At which order in the interaction does each density-matrix bound fail? Dimethyl peroxide (CH₃OOCH₃), (8e, 8o)

The model geometry is C2, with these bond lengths in Å: C1–O1, C2–O2 1.40; O1–O2 1.42; C1–H1, C2–H6 1.10; C1–H2, C2–H5 1.09; C1–H3, C2–H4 1.09. Angles: O2–O1–C1 110°, H1–C1–O1 112°, H2–C1–O1 111°, H3–C1–O1 104°. Dihedrals: C2–O2–O1–C1 113°, O2–O1–C1–H1 −63°, H2–C1–O1–O2 60°, H3–C1–O1–O2 179°. H is the Coulomb Hamiltonian of 8 electrons in the 8 active orbitals of a ¹A CASSCF/cc-pVDZ solution, with 13 inner orbitals (7 a, 6 b) kept full. The orbitals listed are the canonical Hartree–Fock orbitals of this H. This finite model is defined by its integrals in double precision, and its lower bounds say nothing about the continuum.

Orbitals (C2 labels; main atomic weights):
1 (b): σ(C–O); O 2p 54%, C 2p 25%
2 (a): σ(C–O); O 2p 53%, C 2p 25%
3 (a): σ(C1–H1, C2–H6); C 2p 45%, H1/H6 1s 39%
4 (b): σ(C1–H1, C2–H6); C 2p 45%, H1/H6 1s 41%
5 (a): σ*(C1–H1, C2–H6); H1/H6 1s 43%, C 2p 23%, C 2s 23%
6 (b): σ*(C–O, C–H); C 2p 26%, C 2s 26%, H1/H6 1s 25%
7 (b): σ*(C–O, C–H); C 2p 50%, H1/H6 1s 28%
8 (a): σ*(C–O); C 2p 49%, O 2p 21%, non-valence 10%

The determinant Φ with occupations |22220000⟩ lies at −228.8440 hartree. E is H's lowest singlet eigenvalue, in millihartree (mEh) from there, and −E will be called the correlation energy. Now let F be Φ's Fock operator and H(λ) = F + λ(H − F), with integrals again in double precision. E(λ) is its lowest singlet eigenvalue minus ⟨Φ|H(λ)|Φ⟩. How do the lower bounds on E(λ)/λ² depend on λ?

Energy bounds are rounded outwards (lower ones down, upper ones up). The gaps and percentages that follow come from the printed numbers, and are rounded up where marked ≤.

⟨H⟩ is linear in the one- and two-electron density matrices (the moments), so its minimum under conditions that every state obeys is a lower bound, here certified in interval arithmetic. The minimizing moments are called the optimum. With annihilators a, occupations n = a†a and their total N, ⟨B†B⟩ ≥ 0 for any linear combination B of monomials aa (D), a†a† (Q) or a†a (G). For aaa (T1) or a†aa (T2), the three-electron terms cancel in ⟨B†B + BB†⟩ ≥ 0. The moments are spin-invariant, and obey the sum rules ⟨X(N − 8)⟩ = ⟨XS_z⟩ = 0 for X = 1 or a†a.

The orbital energies are −835, −767, −620, −612, 680, 695, 748, 762 mEh. As λ → 0, E/λ² tends to the MP2 energy. In it, moving electrons i,j → a,b gives −c(x² + y² − xy)/Δ, with the repulsion integrals x = (i,a|j,b) and y = (i,b|j,a), the rise Δ in orbital energies, and c = 1, 2 or 4 orderings of the indices. The largest terms are:
1,2 → 6,8: (1,6|2,8) = −62 and (1,8|2,6) = −55, so −4×(62² + 55² − 62×55)/3059 = −4.5
3,4 → 5,6: (3,5|4,6) = 52 and (3,6|4,5) = 46, so −4×(52² + 46² − 52×46)/2607 = −3.7
1,2 → 5,6: (1,5|2,6) = 48 and (1,6|2,5) = 49, so −4×(48² + 49² − 48×49)/2977 = −3.2
3,4 → 5,7: (3,5|4,7) = −45 and (3,7|4,5) = −44, so −4×(45² + 44² − 45×44)/2660 = −3.0
1,2 → 7,8: (1,7|2,8) = −50 and (1,8|2,7) = −44, so −4×(50² + 44² − 50×44)/3112 = −2.9
3,4 → 7,8: (3,7|4,8) = −42 and (3,8|4,7) = −43, so −4×(42² + 43² − 42×43)/2742 = −2.6
2,3 → 6,7: (2,6|3,7) = −40 and (2,7|3,6) = −21, so −4×(40² + 21² − 40×21)/2830 = −1.7
From unrounded integrals, all terms add up to −54.67 (uncertified).

Bounds on E/λ², from above by the numerically exact full-CI state Ψ, with each gap as a share of that correlation energy. Pauli caps each spin orbital at one electron, and – was not solved.
λ | weight of Φ | upper | D+Pauli | DQ | DG | DQG | DQG+T1 | DQG+T1+T2
1/32 | 0.99998 | −55.208 | −121635 (220221%) | −208.9 (278%) | −56.999 (3.2%) | −56.406 (2.2%) | −55.413 (0.37%) | –
1/16 | 0.99992 | −55.7618 | −60853 (109030%) | −205.9 (269%) | −57.574 (3.2%) | −56.974 (2.2%) | −55.9565 (0.35%) | –
1/8 | 0.9997 | −56.9018 | −30463 (53436%) | −200.4 (252%) | −58.761 (3.3%) | −58.147 (2.2%) | −57.0790 (0.31%) | −56.9020 (≤ 0.00036%)
1/4 | 0.9986 | −59.3290 | −15271 (25640%) | −191.3 (222%) | −61.296 (3.3%) | −60.652 (2.2%) | −59.4730 (0.24%) | −59.3294 (0.00067%)
1/2 | 0.9933 | −64.8672 | −7682 (11743%) | −181.8 (180%) | −67.12 (3.5%) | −66.394 (2.4%) | −64.9796 (0.17%) | −64.8696 (0.0037%)
1 | 0.960 | −79.7513 | −3910 (4803%) | −522 (555%) | −82.91 (4.0%) | −81.95 (2.8%) | −80.044 (0.37%) | −79.7727 (0.027%)
2 | 0.581 | −143.440 | −2151 (1400%) | −1692 (1080%) | −151.77 (5.8%) | −149.56 (4.3%) | −144.970 (1.1%) | −143.807 (0.26%)
−1/2 | 0.9964 | −47.2578 | −10246 (21581%) | −293 (520%) | −48.818 (3.3%) | −48.309 (2.2%) | −47.623 (0.77%) | −47.2585 (0.0015%)
−1 | 0.989 | −41.6348 | −5545 (13218%) | −1712 (4012%) | −43.205 (3.8%) | −42.791 (2.8%) | −42.193 (1.3%) | −41.6403 (0.013%)
seconds at λ = 1 | – | – | 0.2 | 0.2 | 0.4 | 0.5 | 1.1 | 7.1

If a gap in E goes as λᵖ, then doubling λ multiplies the gap in E/λ² by 2ᵖ⁻².
conditions | λ | p
D+Pauli | 1/32 to 1/16 | 2 + log₂(60797.2382/121579.792) = 1.0
DQ | 1/32 to 1/16 | 2 + log₂(150.1382/153.692) = 2.0
DG | 1/32 to 1/16 | 2 + log₂(1.8122/1.791) = 2.0
DQG | 1/32 to 1/16 | 2 + log₂(1.2122/1.198) = 2.0
DQG+T1 | 1/32 to 1/16 | 2 + log₂(0.1947/0.205) = 1.9
DQG+T1+T2 | 1/2 to 1 | 2 + log₂(0.0214/0.0024) = 5.2
To judge by these couplings: D+Pauli fails already at first order; DQ, DG, DQG and DQG+T1 get the second-order (MP2) term wrong; DQG+T1+T2 has an error that falls much faster than λ².

An eigenvalue is the least value of a condition's mean square over B with coefficients of norm 1. These are uncertified, like the moments below (– if above −10⁻⁵).
λ | 1/8 | 1/4 | 1/2 | 1 | 2 | −1/2 | −1
G at the DQ optimum | −0.0047 | −0.016 | −0.042 | −3.0 | −3.0 | −0.14 | −3.0
T1 at the DQG optimum | −0.00003 | −0.00012 | −0.00050 | −0.0026 | −0.029 | −0.00040 | −0.0012
T2 at the DQG optimum | −0.00007 | −0.00026 | −0.0012 | −0.0056 | −0.045 | −0.00069 | −0.0026

At λ = 1/4, the DQ optimum violates G, for example on orbitals 5 [σ*(C1–H1, C2–H6)], 6, 7 [σ*(C–O, C–H)] and 8 [σ*(C–O)]. Take B₁ = a†₈↑a₆↑ and B₂ = a†₇↑a₅↑.
rounded mean of | Ψ | DQ
B₁†B₁ = n₆↑(1−n₈↑) = n₆↑ − n₆↑n₈↑ | 0.0004 | −0.0003
B₂†B₂ = n₅↑(1−n₇↑) = n₅↑ − n₅↑n₇↑ | 0.0004 | −0.0003
B₁†B₂ = a†₆↑a₈↑a†₇↑a₅↑ = −a†₆↑a†₇↑a₈↑a₅↑ | 0.0000 | 0.0008
The last column's −0.0003 for B₁ is already impossible, and the cross term makes it worse. For B = B₁ − B₂, ⟨B†B⟩ = −0.0003 − 0.0003 − 2×0.0008 = −0.0022, against 0.0008 in Ψ.

At λ = 1/4, the DQG optimum violates T1, for example on orbitals 1, 2 [σ(C–O)], 3, 4 [σ(C1–H1, C2–H6)], 5 [σ*(C1–H1, C2–H6)], 6 [σ*(C–O, C–H)] and 8 [σ*(C–O)]. Take B₁ = a₆↑a₃↑a₂↑, B₂ = a₅↑a₄↑a₂↑ and B₃ = a₈↑a₂↑a₁↑ (braces are anticommutators).
rounded mean of | Ψ | DQG
{B₁†, B₁} = n₂↑n₃↑n₆↑ + (1−n₂↑)(1−n₃↑)(1−n₆↑) = 1 − n₂↑ − n₃↑ − n₆↑ + n₂↑n₃↑ + n₂↑n₆↑ + n₃↑n₆↑ | 0.000200 | 0.000214
{B₂†, B₂} = n₂↑n₄↑n₅↑ + (1−n₂↑)(1−n₄↑)(1−n₅↑) | 0.000174 | 0.000114
{B₃†, B₃} = n₁↑n₂↑n₈↑ + (1−n₁↑)(1−n₂↑)(1−n₈↑) | 0.000128 | 0.000043
{B₁†, B₂} = [n₂↑ + (1−n₂↑)]a†₃↑a†₆↑a₅↑a₄↑ = a†₃↑a†₆↑a₅↑a₄↑ | −0.000089 | −0.000038
{B₁†, B₃} = −[n₂↑ + (1−n₂↑)]a†₃↑a†₆↑a₈↑a₁↑ = −a†₃↑a†₆↑a₈↑a₁↑ | 0.000087 | 0.000086
{B₂†, B₃} = −[n₂↑ + (1−n₂↑)]a†₄↑a†₅↑a₈↑a₁↑ = −a†₄↑a†₅↑a₈↑a₁↑ | 0.000057 | 0.000068
For B = B₁ + B₂ − 2B₃, the last column gives ⟨B†B + BB†⟩ = 0.000214 + 0.000114 + 4×0.000043 − 2×0.000038 − 4×0.000086 − 4×0.000068 = −0.000192, against 0.000132 in Ψ.

At λ = 1/4, the DQG optimum violates T2, for example on orbitals 5 [σ*(C1–H1, C2–H6)], 6, 7 [σ*(C–O, C–H)] and 8 [σ*(C–O)]. Take B₁ = a†₆↓a₈↑a₅↑, B₂ = a†₈↓a₇↑a₅↑ and B₃ = a†₈↓a₆↑a₅↑.
rounded mean of | Ψ | DQG
{B₁†, B₁} = n₅↑(1−n₆↓)n₈↑ + (1−n₅↑)n₆↓(1−n₈↑) = n₆↓ − n₅↑n₆↓ + n₅↑n₈↑ − n₆↓n₈↑ | 0.000198 | 0.000218
{B₂†, B₂} = n₅↑n₇↑(1−n₈↓) + (1−n₅↑)(1−n₇↑)n₈↓ | 0.000223 | 0.000147
{B₃†, B₃} = n₅↑n₆↑(1−n₈↓) + (1−n₅↑)(1−n₆↑)n₈↓ | 0.000219 | 0.000068
{B₁†, B₂} = [n₅↑ + (1−n₅↑)]a†₈↑a†₈↓a₇↑a₆↓ = a†₈↑a†₈↓a₇↑a₆↓ | −0.000052 | −0.000052
{B₁†, B₃} = −[n₅↑ + (1−n₅↑)]a†₈↑a†₈↓a₆↓a₆↑ = −a†₈↑a†₈↓a₆↓a₆↑ | −0.000099 | −0.000112
{B₂†, B₃} = [n₅↑(1−n₈↓) − (1−n₅↑)n₈↓]a†₇↑a₆↑ = (n₅↑ − n₈↓)a†₇↑a₆↑ | −0.000056 | −0.000088
For B = B₁ + B₂ + 2B₃, the last column gives ⟨B†B + BB†⟩ = 0.000218 + 0.000147 + 4×0.000068 − 2×0.000052 − 4×0.000112 − 4×0.000088 = −0.000267, against 0.000573 in Ψ.

At λ = 2, the DQ optimum violates G, for example on orbitals 2 [σ(C–O)], 3 [σ(C1–H1, C2–H6)] and 8 [σ*(C–O)]. Take B₁ = a†₃↑a₈↑ and B₂ = a†₂↑a₈↑.
rounded mean of | Ψ | DQ
B₁†B₁ = (1−n₃↑)n₈↑ = n₈↑ − n₃↑n₈↑ | 0.036 | −0.217
B₂†B₂ = (1−n₂↑)n₈↑ = n₈↑ − n₂↑n₈↑ | 0.050 | −0.275
B₁†B₂ = −n₈↑a†₂↑a₃↑ | −0.018 | −0.745
The last column's −0.275 for B₂ is already impossible, and the cross term makes it worse. For B = B₁ + B₂, ⟨B†B⟩ = −0.217 − 0.275 − 2×0.745 = −1.982, against 0.050 in Ψ.

At λ = −1, the DG optimum violates Q, for example on orbitals 1, 2 [σ(C–O)], 3, 4 [σ(C1–H1, C2–H6)], 5 [σ*(C1–H1, C2–H6)] and 6 [σ*(C–O, C–H)]. Take B₁ = a†₅↑a†₆↓, B₂ = a†₅↓a†₆↑, B₃ = a†₃↓a†₄↑ and B₄ = a†₁↑a†₂↓.
rounded mean of | Ψ | DG
B₁†B₁ = (1−n₅↑)(1−n₆↓) = 1 − n₅↑ − n₆↓ + n₅↑n₆↓ | 0.9951 | 0.9966
B₂†B₂ = (1−n₅↓)(1−n₆↑) = 1 − n₅↓ − n₆↑ + n₅↓n₆↑ | 0.9951 | 0.9966
B₃†B₃ = (1−n₃↓)(1−n₄↑) = 1 − n₃↓ − n₄↑ + n₃↓n₄↑ | 0.0010 | 0.0018
B₄†B₄ = (1−n₁↑)(1−n₂↓) = 1 − n₁↑ − n₂↓ + n₁↑n₂↓ | 0.0011 | 0.0013
B₁†B₂ = a₆↓a₅↑a†₅↓a†₆↑ = a†₅↓a†₆↑a₆↓a₅↑ | −0.0008 | −0.0015
B₁†B₃ = a₆↓a₅↑a†₃↓a†₄↑ = a†₃↓a†₄↑a₆↓a₅↑ | −0.0130 | −0.0162
B₁†B₄ = a₆↓a₅↑a†₁↑a†₂↓ = a†₁↑a†₂↓a₆↓a₅↑ | 0.0125 | 0.0217
B₂†B₃ = a₆↑a₅↓a†₃↓a†₄↑ = a†₃↓a†₄↑a₆↑a₅↓ | 0.0148 | 0.0209
B₂†B₄ = a₆↑a₅↓a†₁↑a†₂↓ = a†₁↑a†₂↓a₆↑a₅↓ | −0.0129 | −0.0236
B₃†B₄ = a₄↑a₃↓a†₁↑a†₂↓ = a†₁↑a†₂↓a₄↑a₃↓ | −0.0005 | 0.0006
For B = B₁ − B₂ + 15B₃ − 20B₄, the last column gives ⟨B†B⟩ = 0.9966 + 0.9966 + 225×0.0018 + 400×0.0013 + 2×0.0015 − 30×0.0162 − 40×0.0217 − 30×0.0209 − 40×0.0236 − 600×0.0006 = −0.3638, against 1.1068 in Ψ.

The DQ gap is 140 times the DG gap with repulsion (λ = 1), and 1064 times it with attraction (λ = −1).